Band minimum with Rashba spin–orbit coupling and a Zeeman term, in a centred rectangular lattice with plane group c2mm

A spin-½ particle in the infinite plane has H = p² + 0.5 p₁σy − 0.5 p₂σx + 0.1 σz + V, where p₁ and p₂ are the components of −i∇ along ∇x and across it (on the side of ∇y), and

V = −1.5 C₁ − 0.5 C₂
C₁ = cos x cos y
C₂ = cos 2x cos 2y

The coordinates are the phases bᵢ·r of the conventional cell's reciprocal basis, so ∇² = ∂x² + 0.5∂y², with energies in units of ħ²b₁²/2m. Reciprocal vectors G = (h, j) have integer entries with h + j even, and |G|² = h² + 0.5j². Bound its least energy E₁ over all Bloch vectors.

Bounds are rounded outwards (lower ones down, upper ones up), and squared distances are rounded up. Percentages come from the printed numbers.

Term by term, V ≥ v = −(1.5×1 + 0.5×1) = −2. First bound E₀, the least energy of p² + V, whose eigenfunction is positive and so fully symmetric.

function | t = p² | mean square
f₁ = 1 | 0 | 1
f₂ = cos x cos y | 1.5 | 1/4
f₃ = cos 2y | 2 | 1/2
f₄ = cos 2x | 4 | 1/2
f₅ = cos x cos 3y | 5.5 | 1/4
f₆ = cos 2x cos 2y | 6 | 1/4
f₇ = cos 3x cos y | 9.5 | 1/4
f₈ = cos 3x cos 3y | 13.5 | 1/4

C₁f₁ = f₂
C₂f₁ = f₆
Vf₁ = −1.5 f₂ − 0.5 f₆
C₁f₂ = (1/4) f₁ + (1/4) f₃ + (1/4) f₄ + (1/4) f₆
C₂f₂ = (1/4) f₂ + (1/4) f₅ + (1/4) f₇ + (1/4) f₈
Vf₂ = −0.375 f₁ − 0.125 f₂ − 0.375 f₃ − 0.375 f₄ − 0.125 f₅ − 0.375 f₆ − 0.125 f₇ − 0.125 f₈

Orthogonal to f₁ and f₂, p² + V ≥ t + v ≥ 2 − 2 = 0. So E = −0.514 is a lower bound if the Schur complement of p² + V − E on f₁ and f₂ is nonnegative. Each other function lowers that by at most the product of its couplings over t + v − E, which leaves [[a, b], [b, c]], with
a = 0.514 − 0.0625/4.514 ≥ 0.5001
c = 0.47225 − 0.0703125/0.514 − 0.0703125/2.514 − (1/256)/4.014 − (9/256)/4.514 − (1/256)/8.014 − (1/256)/12.014 ≥ 0.2979
|b| = |−0.375 − 0.046875/4.514| ≤ 0.3854
As a > 0 and ac ≥ b², E₀ ≥ −0.514. From above, f₁ + u f₂ has energy (−0.75 u + 0.34375 u²)/(1 + 0.25 u²), and u = 0.88 gives E₀ ≤ −0.329. More functions give −0.3933 ≤ E₀ ≤ −0.3932.

Without V the least energy is min [p² − √(0.25 p² + 0.01)] = −0.1025, so E₁ ≥ −2.103. Multiplying the minimizing spinor plane wave by that eigenfunction gives E₁ ≤ E₀ − 0.1025 ≤ −0.495. Completing squares, H = (p₁ + 0.25σy)² + (p₂ − 0.25σx)² − 0.125 + 0.1σz + V. A gauge field, even a matrix one, can't bring the kinetic energy below that of the spinor's modulus, so this diamagnetic inequality gives E₁ ≥ E₀ − 0.125 − 0.1 ≥ −0.619. Or give a share s of p² to the spin terms and the rest to V, and add the two parts' least energies. These rows include the best of s = 0.1, 0.2, …, 0.9:

s | spin part ≥ | lattice part ≥ | E₁ ≥
0.1 | −0.629 | −0.433 | −1.062
0.3 | −0.221 | −0.537 | −0.758
0.5 | −0.145 | −0.690 | −0.835

V's symmetries, with the spin turned to match and time reversed for each reflection, leave 1/4 of the zone, a quadrilateral with corners Γ = (0, 0), (0, 1), (3/4, 0) and (1/4, 1). Keep 86 spinor waves, and use H ≥ p² − 0.5 |p| − 2.1 on the rest, with |p| ≥ |G| − max |k|, in a Schur complement at energy 0.6, to get a lower matrix. Cut the domain into cells, and let μ be the lower matrix's least eigenvalue at k, which is at most the lowest band there. For any point c, μ − |k − c|² is concave in k, so its least value at the corners bounds the whole cell. With rounded entries, eight triangles give E₁ ≥ −0.617:

corners | μ there | c | squared distance to c | least difference
Γ, (0, 1/2), (1/8, 1/2) | −0.543, −0.525, −0.522 | (0.05, 0.21) | 0.025, 0.045, 0.048 | −0.570
Γ, (1/4, 1/4), (1/8, 1/2) | −0.543, −0.531, −0.522 | (0.06, 0.21) | 0.026, 0.037, 0.047 | −0.569
Γ, (3/8, 0), (1/2, 1/2) | −0.543, −0.526, −0.499 | (0.22, 0.22) | 0.073, 0.049, 0.118 | −0.617
(0, 1/2), (0, 1), (1/8, 1/2) | −0.525, −0.462, −0.522 | (0.05, 0.62) | 0.010, 0.075, 0.013 | −0.537
(1/8, 1/2), (0, 1), (1/4, 1) | −0.522, −0.462, −0.475 | (0.15, 0.67) | 0.016, 0.077, 0.065 | −0.540
(1/8, 1/2), (1/2, 1/2), (1/4, 1) | −0.522, −0.499, −0.475 | (0.28, 0.61) | 0.031, 0.055, 0.077 | −0.554
(1/4, 1/4), (1/2, 1/2), (1/8, 1/2) | −0.531, −0.499, −0.522 | (0.28, 0.43) | 0.018, 0.051, 0.027 | −0.550
(3/8, 0), (3/4, 0), (1/2, 1/2) | −0.526, −0.475, −0.499 | (0.49, 0.17) | 0.028, 0.083, 0.055 | −0.558

Ritz's value at Γ gives E₁ ≤ −0.542149. The slack is the distance to the best upper bound, as a share of E₀ − E₁ ≈ 0.149. Now bisect the worst cell repeatedly, each half keeping its parent's bound if that is better. Here the corner values and distances aren't rounded.

method | E₁ ≥ | slack | time
diamagnetic | −0.619 | 52% | –
sharing, s = 0.3 | −0.758 | 145% | –
two triangles | −0.706 | 110% | 16 ms
eight triangles | −0.616 | 50% | 0.1 s
30 triangles | −0.5450 | 1.9% | 0.4 s
120 triangles | −0.542198 | 0.033% | 1.6 s

So −0.542198 ≤ E₁ ≤ −0.542149. The spin terms gain between 1.45 and 1.46 times what they do without V. At other couplings:

spin–orbit terms times | E₀ − E₁ | without V | a near-best k
0.5 | [0.111, 0.112] | 0.100 | (0, 0)
1 | [0.148, 0.149] | 0.103 | (0, 0)
1.5 | [0.246, 0.247] | 0.158 | (0, 0.56)